Closed-walk bounds for the Γ-matrix Kitaev model on the star lattice with centred triangles, K = (1, 1, 1)

Spins 3/2, each with five anticommuting Hermitian matrices Γ that square to 1, sit on the infinite star lattice with centred triangles. Its 2D cell has eight sites (A1 to A6, B1, B2), and A6(0,−1) is A6 shifted by (0,−1) cells. Each cell's 15 bonds form three symmetry classes:
class 1, K₁ = 1: A1–A2, A1–A3, A2–A3, A4–A5, A4–A6, A5–A6 (making triangles)
class 2, K₂ = 1: A1–A6(0,−1), A2–A4, A3–A5(−1,0) (making dimers)
class 3, K₃ = 1: A1–B1, A2–B1, A3–B1, A4–B2, A5–B2, A6–B2 (spokes, making three-arm stars)
A site uses a different Γ for each of its bonds in H = Σ K ΓᵢΓⱼ. Bound the ground-state energy per site, e, without assuming a flux sector.

Bounds are rounded outwards (lower ones down, upper ones up), and any percentage after “over” down. Gaps come from the printed bounds.

Kitaev's mapping turns H into free Majorana fermions with conserved bond signs uᵢⱼ = −uⱼᵢ = ±1. For the best signs, e = −⟨|ε|⟩/2, averaged over the eigenvalues ε of Mᵢⱼ = iKuᵢⱼ. Row sums show |ε| ≤ 4. The moments μₙ = ⟨εⁿ⟩ count closed walks, and odd loops cancel against their reverses. Let w₁ be the mean product of iu around these loops, from −1 (π flux) to 1:
w₁: A1–A2–A3–B1, six squares a cell
With ΣK² = 4 at A1 and 3 at B1,
  μ₂ = 15/4
  μ₄ = 99/4 + 6w₁
  μ₆ = 375/2 + 81w₁
  μ₈ = 6075/4 + 876w₁

Cauchy–Schwarz gives e ≥ −√μ₂/2 ≥ −0.9683. An even polynomial that touches t = |ε| from above at 3/2 and 5/2 uses more:
  17775 + 15244t² − 1328t⁴ + 64t⁶ − 30720t = (2t − 3)²(2t − 5)²(79 + 32t + 4t²) ≥ 0.
Averaging gives 30720⟨|ε|⟩ ≤ 54072 − 2784w₁, which is at most 56856, at w₁ = −1. So e ≥ −2369/2560 > −0.9254.

For a trial sector, take u = 1 along each bond as listed, but −1 on A1–A2, A2–A3 and A5–B2, repeated in every cell. Then w₁ = −1, and this sector has μ₄ = 75/4 and μ₆ = 213/2. Hölder's inequality gives e ≤ −√(μ₂³/μ₄)/2 ≤ −0.8385, and polynomials under |ε| of degree 8, 12, 16 and 60 give −0.9027, −0.9166, −0.9195 and −0.9205. An uncertified band sum is −0.9206.

Any even polynomial above |ε| on [0, 4] bounds e from below once every loop is given its worst flux. A linear program picks one of each degree, and Sturm's theorem checks it. The last two columns describe the uncertified optimum, and like the gap they use the loop relations.
degree | loop types | e ≥ | with loop relations | relative gap to −0.9205 | touches at t | w₁
2 | 0 | −0.9683 | −0.9683 | 5.2% | 1.9 | –
4 | 1 | −0.9504 | −0.9504 | 3.2% | 1.8, 4.0 | −1
6 | 1 | −0.9244 | −0.9244 | 0.42% | 1.3, 2.5 | −1
8 | 1 | −0.9234 | −0.9234 | 0.32% | 1.3, 2.4, 4.0 | −1
10 | 5 | −0.9212 | −0.9212 | 0.076% | 1.1, 2.0, 2.6 | −1
12 | 6 | −0.9211 | −0.9211 | 0.065% | 1.1, 2.0, 2.6, 4.0 | −1
14 | 22 | −0.9210 | −0.9207 | 0.022% | 1.0, 1.6, 2.3, 2.6 | −1
16 | 115 | −0.9210 | −0.9207 | 0.022% | 1.0, 1.6, 2.2, 2.6, 4.0 | −1
The 2670 loop relations at degree 16 are among the linear inequalities that follow when two loops' signs fix that of a third.

The best lower bound is the table's entry for degree 14 with loop relations, from a separate polynomial that isn't printed. So −0.9207 ≤ e ≤ −0.9205. At degree 16 with the loop relations, w₁ ≥ −0.99 would force e ≥ −0.9201, so over 99% of those squares have π flux.